Ground-state phase diagram of the hard-core lattice gas on the Shastry–Sutherland lattice

The infinite Shastry–Sutherland lattice has sites (1,−2), (−2,−1), (2,1), (−1,2), repeated with periods (6,0) and (0,6), with metric R² = x² + y². Each site has an occupation n = 0 or 1, and H = Σ V nᵢnⱼ − Σ μ nᵢ, counting each pair once, with couplings labelled by symmetry class. No two particles may form a pair of class 1, 2, 3 or 4.

class | R² | example | pairs per site
1 | 8 | (4,−1) to (2,1) | 1/2
2 | 10 | (2,1) to (−1,2) | 2
3 | 20 | (−2,−1) to (2,1) | 1
4 | 32 | (1,−2) to (5,2) | 1/2
5 | 34 | (1,−2) to (−4,1) | 2
6 | 36 | (−4,1) to (2,1) | 2

Bound the ground-state energy per site, E₀, for all real V₅, V₆ and μ.

With spatial averages θ = ⟨n⟩ and P = ⟨nᵢnⱼ⟩, the energy per site is E = −μθ + 2V₅P₅ + 2V₆P₆. An inequality that holds in every state of a small cluster can be averaged over all the cluster's symmetry images. That makes it a linear constraint on these moments in any configuration, periodic or not. Below, a, b, c, … are the values on a cluster's sites, in order, and brackets give the classes of their pairs.

On the triangle a (4,−1), b (−1,2), c (1,4) [bc excluded; ab, ac in class 5], the integer N = b+c−a has ⟨N⟩ = θ and ⟨N²⟩ = 3θ − 4P₅, so N(N−1) ≥ 0 gives L₁ = θ − 2P₅ ≥ 0.
On the triangle a (−4,1), b (2,1), c (1,4) [bc excluded; ac in 5; ab in 6], (b+c−a)(b+c−a−1) ≥ 0 gives L₂ = θ − P₅ − P₆ ≥ 0.
On a (1,−2), b (4,−1), c (2,1), d (−1,2), e (5,2), f (1,4) [ab, ac, ad, ae, bc, be, cd, ce, cf, df, ef excluded; bd, bf in 5; af, de in 6], N = a+b+c+d+e+f has ⟨N⟩ = 6θ and ⟨N²⟩ = 6θ + 4P₅ + 4P₆, so (N−1)(N−2) ≥ 0 gives L₃ = 1 − 6θ + 2P₅ + 2P₆ ≥ 0.
On a (5,−4), b (1,−2), c (7,−2), d (−2,−1), e (4,−1), f (2,1), g (−1,2), k (5,2), l (1,4), m (4,5), add these lines, whose means follow the arrows:
  −(d + m) − 3(b + e + f + g + k + l) → −20θ
  3(eg + el) + 2(dl + gm) → 10P₅
  3(bl + gk) + ak + bc + de + em → 10P₆
  bm + dk − (ad + cm) → 0, in a further class 7, with R² = 58
Over 47 allowed states the least sum is −3, so L₄ = 3 − 20θ + 10P₅ + 10P₆ ≥ 0.

These, with the obvious P₅ ≥ 0 and P₆ ≥ 0, enclose a polytope with 6 vertices. As E is linear, its least value at a vertex bounds E₀ from below.

vertex | k with Lₖ = 0 | θ | P₅ | P₆ | E
I | 2, 3 | 1/4 | 0 | 1/4 | (2V₆ − μ)/4
II | 1, 2 | 0 | 0 | 0 | 0
III | 1, 2, 3 | 1/4 | 1/8 | 1/8 | (V₅ + V₆ − μ)/4
IV | 1, 3, 4 | 1/5 | 1/10 | 0 | (V₅ − μ)/5
V | 3, 4 | 1/5 | 0 | 1/10 | (V₆ − μ)/5
VI | 4 | 3/20 | 0 | 0 | −3μ/20

Periodic structures realize these:
I: particles only where x − y ≡ 1 mod 3 (4-site cell).
II: the empty lattice.
III: particles only where y ≡ 4, 11 mod 12 (8-site cell).
IV: particles only where 4x + 3y ≡ 1, 17, 20, 28 mod 30 (20-site cell).
V: particles only where y ≡ 1, 8 mod 15 (20-site cell).
VI: particles only where 4x + y ≡ 0, 5 mod 15 (20-site cell).

As all 6 are realized, the bound is always exact. A realized vertex is a ground state wherever no adjacent vertex (in brackets) is lower:
I: μ ≥ 2V₆ (II), V₅ ≥ V₆ (III), μ ≥ 6V₆ (V).
II: 2V₆ ≥ μ (I), V₅ + V₆ ≥ μ (III), V₅ ≥ μ (IV), μ ≤ 0 (VI).
III: V₆ ≥ V₅ (I), μ ≥ V₅ + V₆ (II), μ ≥ V₅ + 5V₆ (IV).
IV: μ ≥ V₅ (II), V₅ + 5V₆ ≥ μ (III), V₆ ≥ V₅ (V), μ ≥ 4V₅ (VI).
V: 6V₆ ≥ μ (I), V₅ ≥ V₆ (IV), μ ≥ 4V₆ (VI).
VI: μ ≥ 0 (II), 4V₅ ≥ μ (IV), 4V₆ ≥ μ (V).

The last table starts from the box in which each moment has its own range, and admits the Lₖ by cluster size. It counts the region's vertices and those that a structure realizes. The searches whose results were kept took 0.1 s, with candidate clusters and inequalities already listed.

inequalities | vertices | realized | relative volume
none | 8 | 1 | 842
up to 3 sites | 5 | 1 | 105
up to 6 sites | 5 | 4 | 1.02
up to 10 sites | 6 | 6 | 1.00